The hyperfine ground state of an organic radical with 14 nuclei

A spin 1/2, S₁, has H = Σ A S₁·I (model values, MHz) with 1 × ²H (I = 1, A = 40), 2 × ¹⁹F (I = 1/2, A = 24), 2 × ²H (I = 1, A = 12), 1 × ¹⁹F (I = 1/2, A = 10), 1 × ¹⁹F (I = 1/2, A = 8), 2 × ¹H (I = 1/2, A = 1), 4 × ²H (I = 1, A = −6) and 1 × ¹⁴N (I = 1, A = −60). Bound the lowest energy E₀.

Bounds are rounded outwards (lower ones down, upper ones up), term by term in the sums for δ. Errors come from the printed bounds.

E₀ is at least the sum of the minima of H's parts, and for spins a ≤ b a dot product lies between −a(b+1) and ab. Nucleus by nucleus, E₀ ≥ −40×(1/2)×(1 + 1) − 2×24×(1/2)×(1/2 + 1) − 2×12×(1/2)×(1 + 1) − 10×(1/2)×(1/2 + 1) − 8×(1/2)×(1/2 + 1) − 2×1×(1/2)×(1/2 + 1) − 4×6×(1/2)×1 − 60×(1/2)×1 = −157.

Call the groups' total spins S₂ to S₉. A star of bonds has no sign problem, so by Perron–Frobenius the ground state has each at its largest size, K = 1 for S₂, 2×1/2 = 1 for S₃, 2×1 = 2 for S₄, 1/2 for S₅, 1/2 for S₆, 2×1/2 = 1 for S₇, 4×1 = 4 for S₈ and 1 for S₉. Lieb–Mattis gives its total spin, S = |1 + 1 + 2 + 1/2 + 1/2 + 1 − 4 − 1 − 1/2| = 1/2. The collinear state gives E₀ ≤ −(1/2)×(40×1 + 24×1 + 12×2 + 10×1/2 + 8×1/2 + 1×1 + 6×4 + 60×1) = −91, and group by group E₀ ≥ −40×(1/2)×(1 + 1) − 24×(1/2)×(1 + 1) − 12×(1/2)×(2 + 1) − 10×(1/2)×(1/2 + 1) − 8×(1/2)×(1/2 + 1) − 1×(1/2)×(1 + 1) − 6×(1/2)×4 − 60×(1/2)×1 = −138.5.

Slice the couplings into nested layers, each with one coupling to a sum of spins S(…):
  16 S₁·S₂ ≥ −16×(1/2)×(1 + 1) = −16
  12 S₁·S(2,3) ≥ −12×(1/2)×(2 + 1) = −18
  2 S₁·S(2,3,4) ≥ −2×(1/2)×(4 + 1) = −5
  2 S₁·S(2,3,4,5) ≥ −2×(1/2)×(9/2 + 1) = −5.5
  7 S₁·S(2…6) ≥ −7×(1/2)×(5 + 1) = −21
  S₁·S(2…7) ≥ −1×(1/2)×(6 + 1) = −3.5
  −6 S₁·S₈ ≥ −6×(1/2)×4 = −12
  −60 S₁·S₉ ≥ −60×(1/2)×1 = −30
So E₀ ≥ −111.

The negative couplings give at least −42, and the positive ones can be treated better. For spin 1/2 and A > 0 the ground state has every group up and the central spin down, mixed with single flip-flops. Its energy is −ΣAK/2 − δ, where the secular equation reads δ = Σ A²K/(2ΣAK + 2δ − A). Here 2ΣAK = 196 and A²K = 40²×1 = 1600, 24²×1 = 576, 12²×2 = 288, 10²×1/2 = 50, 8²×1/2 = 32, 1²×1 = 1. The right side falls with δ, so upper and lower bounds alternate, starting from half the largest A:
  δ ≤ 20 gives δ ≥ 1600/196 + 576/212 + 288/224 + 50/226 + 32/228 + 1/235 ≥ 8.16 + 2.71 + 1.28 + 0.22 + 0.14 + 0.004 = 12.514
  δ ≥ 12.514 gives δ ≤ 1600/181.028 + 576/197.028 + 288/209.028 + 50/211.028 + 32/213.028 + 1/220.028 ≤ 8.84 + 2.93 + 1.38 + 0.24 + 0.16 + 0.005 = 13.555
  δ ≤ 13.555 gives δ ≥ 1600/183.11 + 576/199.11 + 288/211.11 + 50/213.11 + 32/215.11 + 1/222.11 ≥ 8.737 + 2.892 + 1.364 + 0.234 + 0.148 + 0.004 = 13.379
  δ ≥ 13.379 gives δ ≤ 1600/182.758 + 576/198.758 + 288/210.758 + 50/212.758 + 32/214.758 + 1/221.758 ≤ 8.755 + 2.898 + 1.367 + 0.236 + 0.15 + 0.005 = 13.411
So E₀ ≥ −42 − (196/4 + 13.411) = −104.411.

From above, couple spins of sizes a and b to c (a ⊗ b → c), step by step. In a coupled state Sᵢ acts as gᵢS(X) (projection theorem), with g = 1 at first. Joining X to Y adds the energy G times the product S(X)·S(Y), where G = Σ A gᵢgⱼ over the bonds between them:
  Align S(1,9) to 3/2: g = 1/3 for spin 1/2 and 2/3 for spin 1, inner bonds −60×0.5 = −30.
  Align S(2…6) to 5: g = 1/10 for spin 1/2, 1/5 for spin 1 and 2/5 for spin 2.
  S(1,9) with S(2…6), 3/2 ⊗ 5 → 7/2: product (15.75 − 3.75 − 30)/2 = −9, G = 40×(1/5)×(1/3) + 24×(1/5)×(1/3) + 12×(1/3)×(2/5) + 10×(1/10)×(1/3) + 8×(1/10)×(1/3) = 97/15, energy −58.2; g scales by (3.75 − 9)/15.75 = −1/3 and 4/3.
  S(1…6,9) with S₈, 7/2 ⊗ 4 → 1/2: product (0.75 − 15.75 − 20)/2 = −17.5, G = −6×(−1/9) = 2/3, energy −35/3; g scales by (15.75 − 17.5)/0.75 = −7/3 and 10/3.
  S(1…6,8,9) with S₇, 1/2 ⊗ 1 → 1/2: product (0.75 − 0.75 − 2)/2 = −1, G = 1×(7/27) = 7/27, energy −7/27.
So E₀ ≤ −30 − 58.2 − 35/3 − 7/27 < −100.12, with S = 1/2.

Diagonalizing 3064 states certifies −102.69 ≤ E₀ ≤ −102.68 MHz. Measured from the upper end, and relative to the 11.68 that it gains below the collinear state, the errors are 465% for nuclei, 307% for groups, 71% for layers, 15% for δ and 22% for the coupled state. At total Sᶻ = 1/2, ⟨Sᶻ⟩ ≈ −0.113 for S₁, 0.242 for S₂, 0.257 for S₃, 0.550 for S₄, 0.140 for S₅, 0.144 for S₆, 0.606 for S₇, −1.089 for S₈ and −0.238 for S₉, which add up to it apart from rounding.